A spin glass with local fields on the simple cubic lattice, repeating every 27 sites

The infinite simple cubic lattice consists of the integer points (x, y, z), with metric R² = x² + y² + z². Spins σ = ±1 have H = −Σ J σσ′ − Σ η σ, with bonds on the pairs at R² = 1. The couplings have periods (3,0,0), (0,3,0) and (0,0,3). A cell's sites are a (0,0,0), b (1,0,0), c (2,0,0), d (0,1,0), e (1,1,0), f (2,1,0), g (0,2,0), h (1,2,0), i (2,2,0), j (0,0,1), k (1,0,1), l (2,0,1), m (0,1,1), n (1,1,1), o (2,1,1), p (0,2,1), q (1,2,1), r (2,2,1), s (0,0,2), t (1,0,2), u (2,0,2), v (0,1,2), w (1,1,2), x (2,1,2), y (0,2,2), z (1,2,2), A (2,2,2). Two letters name a bond, which may cross into the next cell. Unless listed, J = 1 and η = 0.

Sample 1: J = −1 on bh, ew, gh, iA, kn, kq, pq, pr, st, sy, tu, ux, yA; η = −1 on n, r; η = 1 on k, y; η = −2 on z; η = 2 on j.
Sample 2: J = −1 on ab, aj, de, dm, fi, ir, lr, mv, nw, or, ox, py; η = −1 on i, n, r; η = 1 on a, h, j, m; η = −2 on A; η = 2 on b, y.
Sample 3: J = −1 on ab, fo, gh, js, no, rA; η = −1 on c, i; η = −2 on n, t; η = 2 on r.
Sample 4: J = −1 on ad, cu, nw, pr; η = −1 on u, w; η = 1 on q, s; η = −2 on t, z; η = 2 on f, r.

Bound each sample's ground-state energy per cell, E₀, over all configurations of the infinite lattice.

Per cell, E = −S + 2W, where S is the sum of the strengths |J| and |η|, and W is that sum over the broken (positive) terms. A loop with a negative product of J, or a path [a…b] with a negative product of J and its two end fields, must break one of these terms. If such loops and paths are weighted so that those through each term add to at most its strength, their total weight is at most W. Those tried here repeat no letter, paths have at most 6 terms, and loops must close in the infinite lattice.

Sample 1 has S = 89. Its shortest candidate has 3 terms ([yz]), and the best weights give W ≥ 1. Breaking yz in every cell would pay for it, but gives agys no break. Allowing up to 4, 5, 6 terms (40, 79, 524 candidates) gives 99/7, 16, 17.
The certificate puts weight 1 on [yz], agys, benk, dehg, efxw, girp, klrq, mnqp, vxAy, cfoxul; 1/2 on bhzt, bcut, bcih, ciAu, hiAz, jkts, stwv, tuAz, [jmor], [jmon], [jlor], [ktwz], [jsvwz], [kjlon]. So E₀ ≥ −89 + 2·17 = −55.
Setting σ = +1 on the whole cell breaks bh, ew, gh, iA, kn, kq, pq, pr, st, sy, tu, ux, yA, n, r, z (a single letter is a field), so W = 17 and E₀ = −55. The shortest loops and paths proved 5.9% of W. A ground state can break terms with spare strength only at zero density, and here these are ab, ac, ad, aj, df, dm, dv, fi, hq, jp, mv, nw, py, qz, rA, su.

Sample 2 has S = 94. Its shortest candidates have 3 terms ([ab], [aj], [hi], [ir], [mn], [yA]), and the best weights give W ≥ 4. Breaking mn, yA, a, i in every cell would pay for these, but gives agpj no break. Allowing up to 4, 5 terms (62, 184 candidates) gives 63/4, 16.
The certificate puts weight 1 on [aj], [mn], abhg, dewv, dfom, efih, jmvs, jlrp, knwt, loxu, norq, pqzy, [bci], [hzA], [rAy], [ygiA]. So E₀ ≥ −94 + 2·16 = −62.
Setting σ = −1 only on r breaks ab, aj, de, dm, fi, mv, nw, ox, pr, py, qr, rA, i, n, A, so W = 16 and E₀ = −62. The shortest loops and paths proved 25% of W.

Sample 3 has S = 89. Its shortest candidate has 3 terms ([ir]), and the best weights give W ≥ 1. Breaking ir in every cell would pay for it, but gives abkj no break. Allowing up to 4 terms (24 candidates) gives 8.
The certificate puts weight 1 on [ir], abed, dfom, ghqp, jkts, norq, prAy, [clr]. So E₀ ≥ −89 + 2·8 = −73.
Setting σ = −1 on the whole cell breaks ab, fo, gh, js, no, rA, r, so W = 8 and E₀ = −73. The shortest loops and paths proved 13% of W.

Sample 4 has S = 93. Its shortest candidates have 3 terms ([qz], [st], [su]), and the best weights give W ≥ 2. Breaking qz, s in every cell would pay for these, but gives admj no break. Allowing up to 4 terms (37 candidates) gives 10.
The certificate puts weight 1 on [st], abed, acus, jlrp, mnwv, [fxu], [few], [qkt], [rAz], [rqz]. So E₀ ≥ −93 + 2·10 = −73.
Setting σ = +1 on the whole cell breaks ad, cu, nw, pr, t, u, w, z, so W = 10 and E₀ = −73. The shortest loops and paths proved 20% of W.

All this took 1 s.